A particle in a wavy disc with the harmonics 2 and 6

A hard wall follows (ρ cos t, ρ sin t), with ρ = 1 + 0.2 cos 2t + 0.02 cos 6t. Bound the lowest eigenvalue λ of the continuum −∇² inside.

Bounds, including those on the sums u and v, are rounded outwards (lower ones down, upper ones up). Percentages come from the printed bounds.

The area is 1.0202π, so Faber–Krahn gives λ ≥ 5.668. In polar coordinates, these two sums solve −∇²ψ = k²ψ exactly, for k = 2.42 and 2.53:

u = J₀(2.42r) + 0.59 J₂(2.42r) cos 2θ − 0.6 J₄(2.42r) cos 4θ + 6.8 J₆(2.42r) cos 6θ
v = J₀(2.53r) + 0.63 J₂(2.53r) cos 2θ − 0.65 J₄(2.53r) cos 4θ + 5.4 J₆(2.53r) cos 6θ

Along the part of the wall that symmetry doesn't repeat, with each term rounded to four decimals and left out if that gives zero:

t | r | u on the wall | v on the wall
0° | 1.220 | −0.2435 + 0.2862 − 0.0755 + 0.0711 = 0.0383 | −0.2880 + 0.3064 − 0.0934 + 0.0716 = −0.0034
7.5° | 1.207 | −0.2324 + 0.2759 − 0.0633 + 0.0476 = 0.0278 | −0.2780 + 0.2961 − 0.0785 + 0.0479 = −0.0125
15° | 1.173 | −0.2008 + 0.2453 − 0.0334 = 0.0111 | −0.2491 + 0.2649 − 0.0415 = −0.0257
22.5° | 1.127 | −0.1547 + 0.1970 − 0.0328 = 0.0095 | −0.2059 + 0.2142 − 0.0332 = −0.0249
30° | 1.080 | −0.1032 + 0.1359 + 0.0256 − 0.0367 = 0.0216 | −0.1566 + 0.1488 + 0.0321 − 0.0372 = −0.0129
37.5° | 1.038 | −0.0539 + 0.0683 + 0.0389 − 0.0208 = 0.0325 | −0.1086 + 0.0753 + 0.0488 − 0.0211 = −0.0056
45° | 1.000 | −0.0079 + 0.0397 = 0.0318 | −0.0632 + 0.0499 = −0.0133
52.5° | 0.962 | 0.0400 − 0.0640 + 0.0302 + 0.0137 = 0.0199 | −0.0155 − 0.0712 + 0.0380 + 0.0139 = −0.0348
60° | 0.920 | 0.0957 − 0.1181 + 0.0149 + 0.0150 = 0.0075 | 0.0407 − 0.1319 + 0.0188 + 0.0153 = −0.0571
67.5° | 0.873 | 0.1598 − 0.1573 + 0.0079 = 0.0104 | 0.1059 − 0.1767 + 0.0081 = −0.0627
75° | 0.827 | 0.2234 − 0.1804 − 0.0102 = 0.0328 | 0.1713 − 0.2034 − 0.0130 = −0.0451
82.5° | 0.793 | 0.2712 − 0.1904 − 0.0152 − 0.0046 = 0.0610 | 0.2207 − 0.2155 − 0.0193 − 0.0047 = −0.0188
90° | 0.780 | 0.2890 − 0.1929 − 0.0166 − 0.0059 = 0.0736 | 0.2393 − 0.2185 − 0.0211 − 0.0060 = −0.0063

A fine grid with a bound on the second derivative proves u ≥ 0.0061 and v ≤ −0.0034 on the whole wall. As v(0) = 1, a nodal domain of v lies inside, so λ ≤ 2.53² = 6.4009. If u were negative somewhere inside, that nodal domain would have the level 2.42², and so by Faber–Krahn an area of at least 0.9874π. For r ≤ 0.2, |Jₘ(x)| ≤ (x/2)ᵐ/m! gives u ≥ J₀(0.484) − 0.018 > 0. The remaining area 0.9802π is too small. So u is positive, and by Barta λ ≥ 2.42² = 5.8564. Linear programs for the coefficients, which must leave a margin for the gaps in the grid, give:

highest order | lower | upper | gap/upper | time
0 | 3.88 | 9.51 | 59% | 0.2 s
2 | 5.74 | 6.62 | 13% | 0.4 s
4 | 5.76 | 6.51 | 12% | 0.4 s
8 | 6.01 | 6.25 | 3.8% | 0.6 s
14 | 6.097 | 6.164 | 1.1% | 0.8 s
22 | 6.118 | 6.143 | 0.41% | 1.1 s
34 | 6.118 | 6.142 | 0.39% | 1.7 s

The best lower bound, 6.118, beats Faber–Krahn by 7.9%.